Which operators carry a lower bound: two C–C σ bonds and two lone pairs of carbon suboxide with its C2–C3 and C3–C4 bonds stretched to 1.80 Å

Carbon suboxide (C₃O₂, SMILES O=C=C=C=O, with its heavy atoms numbered from the left), with its C2–C3 and C3–C4 bonds stretched from 1.27 to 1.80 Å. It lies along z. We keep 8 electrons in 6 localized RHF/6-31G* orbitals, and freeze the other 26. Filled in the mean field: 1 = σ(C2–C3), 2 = σ(C3–C4), 3 = px(C3), 4 = py(C3). Empty: 5 = σ*(C2–C3), 6 = σ*(C3–C4).

Let a_p and b_p remove an up and a down electron from orbital p, and E_pq = a_p†a_q + b_p†b_q. Then H = Σ h_pq E_pq + ½ Σ (pq|rs) (E_pq E_rs − δ_qr E_ps) is defined by these rounded integrals, with h_pq = h_qp and (pq|rs) = (qp|rs) = (rs|pq). Any others are set to zero. That can drop small repulsion integrals. With that and the rounding, this H is only a model of the active space. Energies are in millihartree.
h11 = −3387, h22 = −3387, h33 = −2974, h44 = −2974, h55 = −3059, h66 = −3059, h12 = −127, h15 = 326, h26 = −326, h56 = 17
(11|11) = 595, (11|22) = 273, (11|33) = 386, (11|44) = 386, (11|55) = 583, (11|66) = 327, (22|22) = 595, (22|33) = 386, (22|44) = 386, (22|55) = 327, (22|66) = 583, (33|33) = 423, (33|44) = 389, (33|55) = 434, (33|66) = 434, (44|44) = 423, (44|55) = 434, (44|66) = 434, (55|55) = 636, (55|66) = 403, (66|66) = 636
(13|13) = 40, (14|14) = 40, (15|15) = 153, (16|16) = 18, (23|23) = 40, (24|24) = 40, (25|25) = 18, (26|26) = 153, (34|34) = 17, (35|35) = 31, (36|36) = 31, (45|45) = 31, (46|46) = 31, (56|56) = 17
(11|15) = 34, (11|16) = −53, (11|25) = −42, (11|26) = 64, (11|56) = 16, (22|15) = −64, (22|16) = 42, (22|25) = 53, (22|26) = −34, (22|56) = 16, (33|12) = 21, (33|15) = −69, (33|26) = 69, (33|56) = 20, (44|12) = 21, (44|15) = −69, (44|26) = 69, (44|56) = 20, (55|12) = 14, (55|15) = −32, (55|16) = −41, (55|25) = −38, (55|26) = 89, (55|56) = 35, (66|12) = 14, (66|15) = −89, (66|16) = 38, (66|25) = 41, (66|26) = 32, (66|56) = 35
(12|15) = −26, (12|26) = 26, (13|23) = 19, (13|35) = −20, (13|36) = 14, (14|24) = 19, (14|45) = −20, (14|46) = 14, (15|16) = −13, (15|26) = −26, (15|56) = −27, (16|25) = 11, (23|35) = −14, (23|36) = 20, (24|45) = −14, (24|46) = 20, (25|26) = −13, (26|56) = 27, (35|36) = −12, (45|46) = −12

E₀ is the lowest energy of this finite-basis H for 8 electrons with total spin 0. ⟨H⟩ is linear in the moments γ_pq = ⟨E_pq⟩ and Γ(pq|rs) = ⟨E_pq E_rs⟩ − δ_qr γ_ps, the spin-free one- and two-electron reduced density matrices (RDMs). As H is real, we can take the state to be real, with γ_pq = γ_qp and Γ(pq|rs) = Γ(rs|pq) = Γ(qp|sr). Minimizing ⟨H⟩ over all values of the moments that meet a chosen set of necessary conditions is a semidefinite program, and gives a lower bound (the variational 2-RDM method, or bootstrap).

Our operators are the excitations E_pq, the triplet excitations M_pq = √6 b_p†a_q, the singlet pairs S_pq = b_q a_p + b_p a_q, the triplet pairs T_pq = √6 a_q a_p, the hole pairs S† and T†, and c_p = √2 a_p and c†. The square roots only clear fractions. Averaging a state over all directions of its spin leaves γ and Γ unchanged, so we always do so, for trial states too. Then γ and Γ determine the averages of our operators' products. Normal ordering gives
⟨E_pq†E_rs⟩ = δ_pr γ_qs + Γ(qp|rs)
⟨M_pq†M_rs⟩ = 3δ_pr γ_qs − Γ(qp|rs) − 2Γ(qs|rp)
⟨S_pq†S_rs⟩ = Γ(pr|qs) + Γ(ps|qr)
⟨T_pq†T_rs⟩ = Γ(pr|qs) − Γ(ps|qr)
For holes, add 2δ_pq w_rs + 2δ_rs w_pq − δ_ps w_rq − δ_rq w_ps to each Γ(pq|rs), where w = δ − γ.

The N-representability conditions that we impose are:
- Sum rules, two for the number of electrons and one for the total spin: R = Σ γ_pp − 8, R_pq = Σ_r Γ(pq|rr) − 7γ_pq and V_pq = Σ_r Γ(pr|rq) + 2γ_pq are zero.
- Box bounds: 0 ≤ γ_pp ≤ 2, 0 ≤ Γ(pp|qq) ≤ 4, and any other γ is within ±1 and Γ within ±2.
- ⟨A†A⟩ ≥ 0 for each single operator A above.
- The square O†O has ⟨O†O⟩ ≥ 0 for every real combination O of the operators in a chosen basis, so that their moment matrix ⟨A†B⟩ is positive semidefinite. It has a block for each type of operator, and the constant 1 counts as type E. Complete blocks give the P (S, T), Q (S†, T†) and G (E, M) conditions.

This H is small enough to diagonalize, so we do that first. To make a trial state, we take the main kets of the exact lowest state, and optimize and round their amplitudes. This trial state, which we don't normalize, gives an upper bound. In its kets, pq creates the singlet pair a_p†b_q† + a_q†b_p†, and pp creates a_p†b_p†.
ψ = 100|11 22 33 44⟩ + 13|11 22 33 56⟩ + 13|11 22 44 56⟩ − 12|11 22 33 55⟩ − 12|11 22 33 66⟩ − 12|11 22 44 55⟩ − 12|11 22 44 66⟩ − 11|11 33 44 66⟩ − 11|22 33 44 55⟩ − 2|11 25 33 44⟩ + 2|11 33 44 56⟩ + 2|16 22 33 44⟩ − 2|16 25 33 44⟩ + 2|22 33 44 56⟩ − |11 33 44 55⟩ + |11 33 55 66⟩ + |11 44 55 66⟩ − |12 33 44 55⟩ − |12 33 44 66⟩ − |22 33 44 66⟩ + |22 33 55 66⟩ + |22 44 55 66⟩ + |33 44 55 66⟩
Its energy is U ≈ −14998.719, and its correlation energy, counted from its first ket, is 61. The orbitals hold 1.97, 1.97, 1.89, 1.89, 0.13 and 0.13 electrons, each rounded separately. By the gap we mean U minus the lower bound, and by a gain or loss a rise or fall of the lower bound. We also use E₀ to judge our progress and decide when to stop.

We start with all 157 operators in the basis. The bound is then −15003.09, and the gap is 4.37. Adding the T1 and T2 conditions as well, ⟨O†O + OO†⟩ ≥ 0 for every cubic O, would leave 0.621. The question is which of our operators the bound needs, if we let the gap grow to a limit of about 12.6. Choices are made before rounding, and ties or very near ties are broken arbitrarily. Gains, losses and computed bounds follow from the rounded gaps, so a very small gain or loss shows as zero. Moments, matrix entries, weights and other diagnostics are each rounded from unrounded values, so they can disagree in the last digits, or show as zero when small. Numbers are computed in floating point unless they are called proved. Proved bounds are rounded outwards, and the windows between them come from the printed numbers, as do percentages. By the minimizer we mean the optimal moments, taken near their analytic centre if they aren't unique.

Leaving aside the smallest blocks:
block | operators | gap without it | gap with no other block
E | 37 | 21.88 | 109.3
M | 36 | 7.68 | 306
S | 21 | 7.45 | 2234
S† | 21 | 31.5 | 1504
T | 15 | 4.37 | 6885
T† | 15 | 4.72 | 6822

The dual solution is a certificate: it writes ⟨H⟩ as the bound plus nonnegative terms, such as weighted squares. A term's slack is its value in ψ, so the slacks add up to the gap and show where the bound, or ψ, falls short. In a tight certificate, an operator's square can therefore have a large weight only if the operator nearly annihilates ψ. A certificate's split into squares isn't unique, so squares that we quote in different places can come from different splits.

These are some of the certificate's main squares:
weight | operator | slack
255 | E15 − 0.14 E66 − 0.13 E65 + 0.12 E51 + … | 0.53
251 | E26 + 0.13 E56 + 0.12 E62 + 0.2 + … | 0.47
221 | E66 + E22 + 0.5 E33 − 3.99 + … | 0.82
63 | S22† + 0.36 S16† + 0.26 S25† + 0.18 S66† + … | 0.23
63 | S11† − 0.35 S25† − 0.25 S16† + 0.18 S33† + … | 0.22
55 | M26 + 0.63 M22 + 0.42 M55 + 0.39 M66 + … | 0.24
54 | M15 − 0.66 M11 − 0.47 M66 − 0.45 M55 + … | 0.21
24 | S66 + 0.9 S56 + 0.82 S55 + 0.29 S26 + … | 0.46
17 | S44† + 0.38 S12† − 0.27 S56† + 0.14 S55† + … | 0.06
The operator E66 + E65 takes an electron from the combination of orbitals φ6 + φ5 (where φ_p is orbital p), which holds only 0.017 electrons. So its square averages to only 0.048 in ψ, against 0.21 for E66 alone.
To see why E26 and E62 go together, note that E26|11 33 44 66⟩ = E62|11 22 33 44⟩. These kets have amplitudes −11 and 100 in ψ, so they cancel in E26 + 0.11 E62. Its square averages to 0.0023 in ψ, against 0.023 for E26 alone.
Note that S22†|11 33 44 66⟩ = S66†|11 22 33 44⟩. These kets have amplitudes −11 and 100 in ψ, so they cancel in S22† + 0.11 S66†. Its square averages to 0.0032 in ψ, against 0.046 for S22† alone.

Losses from leaving out sum rules instead: the R_pp → 0.00; the other R_pq → 0.00; the spin rules → 5.02; all but R → 6.76.

We first remove the whole of blocks T, c and c†, which leaves a gap of 4.37. We then try removing each operator in turn, and drop E11, E34, E43, E53, E54, E63, E64, M13, M14, M23, M24, M31, M32, M33, M34, M35, M36, M41, M42, M43, M44, M45, M46, M53, M54, M63, M64, S13, S14, S23, S24, S34, S35, S36, S45, S46, S34†, T13†, T14†, T23†, T24†, T34†, T35†, T36†, T45† and T46†, which add little. That leaves a gap of 4.38. From here we remove one operator at a time. Removing an operator is like adding an infinite ε to its diagonal entry in the moment matrix. As ε grows, the bound falls at the rate Z, the operator's diagonal entry in the certificate's Gram matrix. But Z shrinks as other operators take over, at first over the range r = −Z/(dZ/dε). So Zr is a rough guide to the loss. It is usually too low, and far too low if the others can't take over fully. One extra solve gives Z and r for every operator, from the interior-point solver's Hessian on the central path at a barrier weight of gap/200. The first time, we try every removal by solving again. After that we try the four with the least Zr, five at random, and those that lost least when last tried. We take the one that loses least, and the tables show it with a random sample of the others that we tried.

Next we remove these, with the gap after each: M16 → 4.40; M25 → 4.41; S12 → 4.45; S16 → 4.48.

With 80 operators left, the gap is 4.48. We try 17 removals, and show 7.
operator | Z | r | Zr | loss
E21 | 2.8 | 0.018 | 0.050 | 0.06
E24 | 2.1 | 0.019 | 0.040 | 0.06
M12 | 1.9 | 0.024 | 0.046 | 0.04
M56 | 2.7 | 0.028 | 0.076 | 0.07
M65 | 2.5 | 0.028 | 0.070 | 0.08
S11 | 0.23 | 1.6 | 0.37 | 0.73
T12† | 8.6 | 0.0056 | 0.048 | 0.04
We remove T12†, which puts a triplet pair into σ(C2–C3) and σ(C3–C4).
The new minimizer has γ55 = 0.165 (0.134 in ψ) and γ66 = 0.166 (0.134 in ψ). For A = T15†, B = T26†, C = T12† and D = T56†,
⟨A†A⟩ = 6 − 3γ11 − 3γ55 + Γ(11|55) − Γ(15|51) = 0.0037
⟨A†B⟩ = Γ(12|56) − Γ(16|52) = 0.0004, ⟨B†B⟩ = 6 − 3γ22 − 3γ66 + Γ(22|66) − Γ(26|62) = 0.0037
⟨A†C⟩ = −3γ25 + Γ(11|25) − Γ(12|51) = 0.0007, ⟨B†C⟩ = 3γ16 + Γ(12|26) − Γ(16|22) = 0.0014, ⟨C†C⟩ = 6 − 3γ11 − 3γ22 + Γ(11|22) − Γ(12|21) = 0.0102
⟨A†D⟩ = 3γ16 + Γ(15|56) − Γ(16|55) = 0.103, ⟨B†D⟩ = −3γ25 + Γ(25|66) − Γ(26|65) = 0.101, ⟨C†D⟩ = Γ(15|26) − Γ(16|25) = 0.174, ⟨D†D⟩ = 6 − 3γ55 − 3γ66 + Γ(55|66) − Γ(56|65) = 5.03
So O = A + 0.9B + 0.8C − 0.06D has ⟨O†O⟩ = −0.0048, against 0.0021 in ψ.

Next we remove E12, which leaves a gap of 4.55.

With 78 operators left, the gap is 4.55. We try 11 removals, and show 5.
operator | Z | r | Zr | loss
1 | 3082 | 0.00067 | 2.1 | 5.93
E13 | 2.3 | 0.019 | 0.044 | 0.06
E14 | 2.3 | 0.019 | 0.044 | 0.06
E51 | 3.5 | 0.52 | 1.8 | 7.20
M12 | 1.7 | 0.028 | 0.048 | 0.04
We remove M12, which moves an electron from σ(C3–C4) to σ(C2–C3) and flips its spin.

Next we remove these, with the gap after each: E21 → 4.64; E31 → 4.69; E41 → 4.70.

With 74 operators left, the gap is 4.70. We try 8 removals, and show 6.
operator | Z | r | Zr | loss
E13 | 1.3 | 0.024 | 0.031 | 0.03
E14 | 1.3 | 0.024 | 0.031 | 0.03
E23 | 1.8 | 0.020 | 0.036 | 0.05
E24 | 1.8 | 0.020 | 0.036 | 0.05
E26 | 224 | 0.010 | 2.2 | 6.27
E55 | 5.6 | 0.093 | 0.52 | 0.84
We remove E13, which moves an electron from px(C3) to σ(C2–C3).
The new minimizer has γ56 = −0.140 (−0.117 in ψ; coefficient 34 in ⟨H⟩, counting every term with this moment) and Γ(36|63) = −0.096 (−0.080 in ψ; coefficient 31 in ⟨H⟩). For A = E35, B = E36, C = E13 and D = E23,
⟨A†A⟩ = γ55 + Γ(35|53) = 0.07006
⟨A†B⟩ = γ56 + Γ(35|63) = −0.06957, ⟨B†B⟩ = γ66 + Γ(36|63) = 0.07011
⟨A†C⟩ = Γ(13|53) = −0.00446, ⟨B†C⟩ = Γ(13|63) = 0.00068, ⟨C†C⟩ = γ33 + Γ(13|31) = 0.0278
⟨A†D⟩ = Γ(23|53) = −0.00033, ⟨B†D⟩ = Γ(23|63) = 0.00368, ⟨C†D⟩ = Γ(13|32) = 0.0117, ⟨D†D⟩ = γ33 + Γ(23|32) = 0.0282
So O = A + B + 0.2C − 0.2D has ⟨O†O⟩ = −0.00052, against 0.0032 in ψ.

Next we remove these, with the gap after each: E14 → 4.73; E32 → 4.78; E42 → 4.79; E23 → 4.82; E24 → 4.84.

With 68 operators left, the gap is 4.84. We try 9 removals, and show 8.
operator | Z | r | Zr | loss
E62 | 3.8 | 0.65 | 2.5 | 8.13
M21 | 1.5 | 0.035 | 0.053 | 0.11
M56 | 1.6 | 0.052 | 0.083 | 0.10
S15 | 0.62 | 0.15 | 0.093 | 0.10
S25 | 2.6 | 0.027 | 0.070 | 0.14
S44 | 0.29 | 4.1 | 1.2 | 2.69
S25† | 21 | 0.028 | 0.59 | 4.38
T26† | 59 | 0.010 | 0.59 | 0.26
We remove S15, which takes a singlet pair from σ(C2–C3) and σ*(C2–C3).

Next we remove M56, which leaves a gap of 5.02.

With 66 operators left, the gap is 5.02. We try 10 removals, and show 8.
operator | Z | r | Zr | loss
E26 | 219 | 0.011 | 2.4 | 6.52
E56 | 40 | 0.13 | 5.2 | 11.31
M21 | 1.5 | 0.041 | 0.062 | 0.12
M65 | 1.7 | 0.031 | 0.053 | 0.10
S25 | 2.9 | 0.031 | 0.090 | 0.21
S11† | 65 | 0.027 | 1.8 | 86.0
S35† | 1.8 | 0.064 | 0.12 | 0.13
S36† | 1.8 | 0.054 | 0.10 | 0.10
We remove S36†, which puts a singlet pair into px(C3) and σ*(C3–C4).
The new minimizer has Γ(11|33) = 3.66 (3.73 in ψ) and Γ(13|36) = −0.062 (−0.036 in ψ; coefficient 28 in ⟨H⟩). For A = S13†, B = S36† and C = S35†,
⟨A†A⟩ = 2 − γ11 − γ33 + Γ(11|33) + Γ(13|31) = 0.000
⟨A†B⟩ = −γ16 + Γ(13|36) + Γ(16|33) = −0.023, ⟨B†B⟩ = 2 − γ33 − γ66 + Γ(33|66) + Γ(36|63) = 0.071
⟨A†C⟩ = −γ15 + Γ(13|35) + Γ(15|33) = 0.003, ⟨B†C⟩ = −γ56 + Γ(33|56) + Γ(35|63) = 0.085, ⟨C†C⟩ = 2 − γ33 − γ55 + Γ(33|55) + Γ(35|53) = 0.08
So O = A + B − 0.8C has ⟨O†O⟩ = −0.065, against 0.0026 in ψ.

Next we remove these, with the gap after each: S46† → 5.12; S35† → 5.22; S45† → 5.22; M21 → 5.34.

With 61 operators left, the gap is 5.34. We try 10 removals, and show 6.
operator | Z | r | Zr | loss
E36 | 19 | 0.053 | 1.0 | 0.55
E65 | 44 | 0.14 | 6.2 | 9.04
M51 | 1.1 | 2.1 | 2.3 | 4.04
M65 | 1.4 | 0.072 | 0.10 | 0.11
T16† | 1.8 | 0.072 | 0.13 | 0.16
T26† | 48 | 0.016 | 0.77 | 0.37
We remove M65, which moves an electron from σ*(C2–C3) to σ*(C3–C4) and flips its spin.
The new minimizer has Γ(11|55) = 0.29 (0.22 in ψ). For A = M15, B = M65, C = M55 and D = M51,
⟨A†A⟩ = 3γ55 − 2Γ(11|55) − Γ(15|51) = 0.0886
⟨A†B⟩ = −Γ(15|56) − 2Γ(16|55) = −0.0417, ⟨B†B⟩ = 3γ55 − 2Γ(55|66) − Γ(56|65) = 0.259
⟨A†C⟩ = −3Γ(15|55) = 0.0033, ⟨B†C⟩ = −3Γ(55|56) = 0.205, ⟨C†C⟩ = 3γ55 − 3Γ(55|55) = 0.263
⟨A†D⟩ = −3Γ(15|15) = 0.635, ⟨B†D⟩ = −3Γ(15|65) = 0.006, ⟨C†D⟩ = 3γ15 − 3Γ(15|55) = 0.023, ⟨D†D⟩ = 3γ11 − 2Γ(11|55) − Γ(15|51) = 5.48
So O = A + 0.4B − 0.3C − 0.11D has ⟨O†O⟩ = −0.0032, against 0.013 in ψ.

With 60 operators left, the gap is 5.45. We try 10 removals, and show 8.
operator | Z | r | Zr | loss
1 | 3925 | 0.0014 | 5.5 | 24.11
E61 | 0.20 | 0.82 | 0.16 | 0.41
M52 | 0.053 | 3.8 | 0.20 | 0.21
S25 | 5.4 | 0.052 | 0.28 | 0.41
S14† | 34 | 0.011 | 0.37 | 2.66
S25† | 19 | 0.044 | 0.84 | 20.08
T16† | 2.1 | 0.069 | 0.14 | 0.21
T25† | 2.0 | 0.066 | 0.13 | 0.18
We remove T25†, which puts a triplet pair into σ(C3–C4) and σ*(C2–C3).
The new minimizer has γ55 = 0.17 (0.13 in ψ). For A = T15†, B = T25† and C = T56†,
⟨A†A⟩ = 6 − 3γ11 − 3γ55 + Γ(11|55) − Γ(15|51) = 0.0034
⟨A†B⟩ = −3γ12 + Γ(12|55) − Γ(15|52) = −0.0161, ⟨B†B⟩ = 6 − 3γ22 − 3γ55 + Γ(22|55) − Γ(25|52) = 0.071
⟨A†C⟩ = 3γ16 + Γ(15|56) − Γ(16|55) = 0.118, ⟨B†C⟩ = 3γ26 + Γ(25|56) − Γ(26|55) = 0.00, ⟨C†C⟩ = 6 − 3γ55 − 3γ66 + Γ(55|66) − Γ(56|65) = 5.00
So O = A + 0.2B − 0.02C has ⟨O†O⟩ = −0.0029, against 0.0045 in ψ.

With 59 operators left, the gap is 5.63. We try 11 removals, and show 8.
operator | Z | r | Zr | loss
E25 | 45 | 0.024 | 1.1 | 40.5
M52 | 0.055 | 3.9 | 0.21 | 0.25
M55 | 27 | 1.2 | 32 | 56.8
M61 | 0.055 | 3.9 | 0.21 | 0.26
S26 | 6.0 | 0.043 | 0.26 | 0.50
T15† | 33 | 0.0090 | 0.30 | 0.18
T16† | 2.7 | 0.069 | 0.19 | 0.28
T56† | 0.060 | 3.0 | 0.18 | 0.35
We remove T15†, which puts a triplet pair into σ(C2–C3) and σ*(C2–C3).
The new minimizer has γ55 = 0.168 (0.134 in ψ) and γ66 = 0.168 (0.134 in ψ). For A = T15†, B = T26† and C = T56†,
⟨A†A⟩ = 6 − 3γ11 − 3γ55 + Γ(11|55) − Γ(15|51) = 0
⟨A†B⟩ = Γ(12|56) − Γ(16|52) = −0.003, ⟨B†B⟩ = 6 − 3γ22 − 3γ66 + Γ(22|66) − Γ(26|62) = 0.005
⟨A†C⟩ = 3γ16 + Γ(15|56) − Γ(16|55) = 0.14, ⟨B†C⟩ = −3γ25 + Γ(25|66) − Γ(26|65) = 0.11, ⟨C†C⟩ = 6 − 3γ55 − 3γ66 + Γ(55|66) − Γ(56|65) = 5.02
So O = A + 0.6B − 0.04C has ⟨O†O⟩ = −0.010, against 0.0023 in ψ.

Next we remove T56†, which leaves a gap of 6.00.

With 57 operators left, the gap is 6.00. We try 10 removals, and show 8.
operator | Z | r | Zr | loss
1 | 4134 | 0.0017 | 7.0 | 27.5
E25 | 46 | 0.023 | 1.1 | 59.9
E52 | 0.31 | 1.0 | 0.31 | 0.69
M11 | 18 | 0.020 | 0.36 | 0.83
M52 | 0.065 | 3.8 | 0.25 | 0.34
M61 | 0.059 | 3.7 | 0.22 | 0.28
S23† | 35 | 0.015 | 0.53 | 5.69
T16† | 2.7 | 0.060 | 0.16 | 0.22
We remove T16†, which puts a triplet pair into σ(C2–C3) and σ*(C3–C4). That makes S22† matter more: its loss rises from 191.6 to 281.6.
The new minimizer has γ66 = 0.163 (0.134 in ψ). For A = T26† and B = T16†,
⟨A†A⟩ = 6 − 3γ22 − 3γ66 + Γ(22|66) − Γ(26|62) = 0
⟨A†B⟩ = −3γ12 + Γ(12|66) − Γ(16|62) = −0.021, ⟨B†B⟩ = 6 − 3γ11 − 3γ66 + Γ(11|66) − Γ(16|61) = 0.06
So O = A + 0.3B has ⟨O†O⟩ = −0.0072, against 0.0082 in ψ.

Next we remove these, with the gap after each: T26† → 6.22; M61 → 6.50; M52 → 6.93; S26 → 7.26.

With 52 operators left, the gap is 7.26. We try 9 removals, and show 5.
operator | Z | r | Zr | loss
E52 | 0.37 | 1.0 | 0.37 | 0.71
E61 | 0.36 | 1.0 | 0.36 | 0.69
S11 | 0.19 | 2.1 | 0.40 | 0.80
S25 | 0.48 | 0.20 | 0.10 | 0.04
S13† | 41 | 0.026 | 1.1 | 176.4
We remove S25, which takes a singlet pair from σ(C3–C4) and σ*(C2–C3).

With 51 operators left, the gap is 7.30. We try 9 removals, and show 7.
operator | Z | r | Zr | loss
E52 | 0.37 | 1.0 | 0.37 | 0.71
M11 | 18 | 0.030 | 0.54 | 0.93
S11 | 0.19 | 2.1 | 0.40 | 0.80
S22 | 0.19 | 2.1 | 0.40 | 0.80
S56 | 6.6 | 0.16 | 1.1 | 1.11
S12† | 63 | 0.031 | 2.0 | 338
S56† | 5.3 | 4.7 | 25 | 15.42
We remove E52, which moves an electron from σ(C3–C4) to σ*(C2–C3).
The new minimizer has Γ(15|61) = 0.141 (0.113 in ψ; coefficient −26 in ⟨H⟩) and Γ(16|61) = −0.161 (−0.128 in ψ; coefficient 18 in ⟨H⟩). For A = E16, B = E15, C = E51 and D = E52,
⟨A†A⟩ = γ66 + Γ(16|61) = 0.0117
⟨A†B⟩ = γ56 + Γ(15|61) = −0.0001, ⟨B†B⟩ = γ55 + Γ(15|51) = 0.0353
⟨A†C⟩ = Γ(15|16) = 0.036, ⟨B†C⟩ = Γ(15|15) = −0.224, ⟨C†C⟩ = γ11 + Γ(15|51) = 1.83
⟨A†D⟩ = Γ(16|25) = −0.116, ⟨B†D⟩ = Γ(15|25) = 0.060, ⟨C†D⟩ = γ12 + Γ(15|52) = 0.01, ⟨D†D⟩ = γ22 + Γ(25|52) = 1.81
So O = A − 0.9B − 0.13C + 0.1D has ⟨O†O⟩ = −0.0065, against 0.012 in ψ.

With 50 operators left, the gap is 8.01. We try 8 removals, and show 6.
operator | Z | r | Zr | loss
E61 | 0.47 | 1.0 | 0.47 | 0.97
M11 | 15 | 0.029 | 0.44 | 0.72
S11 | 0.18 | 2.1 | 0.38 | 0.83
S22 | 0.18 | 2.2 | 0.40 | 0.82
S12† | 72 | 0.042 | 3.0 | 338
S13† | 42 | 0.022 | 0.92 | 176.9
We remove M11, which flips the spin in σ(C2–C3).

With 49 operators left, the gap is 8.73. We try 10 removals, and show 7.
operator | Z | r | Zr | loss
E16 | 52 | 0.12 | 6.2 | 105.9
E26 | 150 | 0.033 | 5.0 | 63.8
E61 | 0.46 | 1.0 | 0.46 | 0.93
M22 | 22 | 0.040 | 0.88 | 1.89
M62 | 1.2 | 2.8 | 3.4 | 4.97
S11 | 0.17 | 2.1 | 0.36 | 0.77
S22 | 0.19 | 2.1 | 0.40 | 0.89
We remove S11, which takes a singlet pair from σ(C2–C3).
The new minimizer has Γ(35|35) = −0.270 (−0.21 in ψ; coefficient 31 in ⟨H⟩), Γ(45|45) = −0.270 (−0.21 in ψ; coefficient 31 in ⟨H⟩), Γ(15|15) = −0.230 (−0.196 in ψ; coefficient 153 in ⟨H⟩), Γ(11|11) = 1.96, Γ(13|13) = 0.05, Γ(14|14) = 0.05, Γ(33|33) = 1.87, Γ(34|34) = 0.12, Γ(44|44) = 1.87 and Γ(55|55) = 0.0879. For O = S55 + 0.13 S33 + 0.13 S44 + 0.1 S11,
⟨O†O⟩ = 2Γ(55|55) + 0.0338Γ(33|33) + 0.0338Γ(44|44) + 0.02Γ(11|11) + 0.52Γ(35|35) + 0.52Γ(45|45) + 0.4Γ(15|15) + 0.0676Γ(34|34) + 0.052Γ(13|13) + 0.052Γ(14|14) = 0.3414 (diagonal) − 0.3595 (cross terms) = −0.0181, against 0.026 in ψ.

With 48 operators left, the gap is 9.50. We try 10 removals, and show 8.
operator | Z | r | Zr | loss
E61 | 0.44 | 1.0 | 0.44 | 0.87
E66 | 256 | 0.12 | 31 | 139.1
M66 | 26 | 1.3 | 34 | 66.0
S22 | 0.18 | 2.1 | 0.38 | 0.85
S44 | 0.52 | 3.3 | 1.7 | 2.97
S56 | 5.3 | 0.14 | 0.74 | 0.85
S22† | 67 | 0.070 | 4.7 | 286.5
S24† | 30 | 0.017 | 0.51 | 177.2
We remove S56, which takes a singlet pair from σ*(C2–C3) and σ*(C3–C4).

Next we remove these, with the gap after each: S22 → 11.21; E61 → 12.15.

Every removal that we try now would take the gap past our limit, so we stop. A check of all the removals shows that the cheapest, of M22, would raise it to 12.93. We end with these 45 operators, for which the bound is −15010.87 and the gap is 12.15:
Block E: 1, E15, E16, E22, E25, E26, E33, E35, E36, E44, E45, E46, E51, E55, E56, E62, E65, E66
Block M: M15, M22, M26, M51, M55, M62, M66
Block S: S33, S44, S55, S66
Block S†: all but S34†, S35†, S36†, S45† and S46†

Losses don't add. Two operators that can stand in for each other lose more together than the sum, and two that need each other lose less. We try a random 40 of the 566 pairs that share an orbital or a block. These are the three that lose most relative to the sum, the two that lose least, and three more at random:
A | B | without A | without B | without both
1 | E33 | 112.3 | 194.1 | 246.5
E22 | M22 | 70.3 | 0.78 | 112.6
E26 | E62 | 92.2 | 11.09 | 290
E36 | E45 | 1.38 | 1.38 | 1.38
E45 | S14† | 1.38 | 177.1 | 179.0
E45 | S24† | 1.38 | 177.1 | 179.0
E46 | S66 | 1.38 | 3.82 | 8.92
S23† | S33† | 177.1 | 577 | 756

The sum-of-squares certificate for the conditions that we chose, rounded to rational numbers and verified in exact arithmetic, proves E₀ ≥ −15010.87. These are some of its main squares:
weight | operator | slack
285 | E22 + 0.97 E66 + 0.49 E33 − 3.96 + … | 1.2
154 | E26 + 0.24 E56 − 0.21 E15 + 0.2 + … | 1.8
79 | M26 + 0.44 M22 + 0.42 M55 + 0.38 M66 + … | 0.9
69 | M15 − 0.51 M66 − 0.46 M55 − 0.26 M22 + … | 0.9
62 | S11† − 0.39 S25† + 0.2 S55† + 0.2 S33† + … | 0.6
57 | S22† + 0.35 S16† + 0.2 S66† + 0.18 S33† + … | 0.8
Since E26 puts an electron into the nearly full σ(C3–C4), it nearly annihilates ψ, and its square averages to only 0.023 there.

With the trial state, we have proved −15010.87 ≤ E₀ ≤ −14998.71, a window of 12.16, or 20% of ψ's correlation energy. Our earlier diagonalization gave E₀ ≈ −14999.25, so the lower bound is off by 11.62 and the upper by 0.54.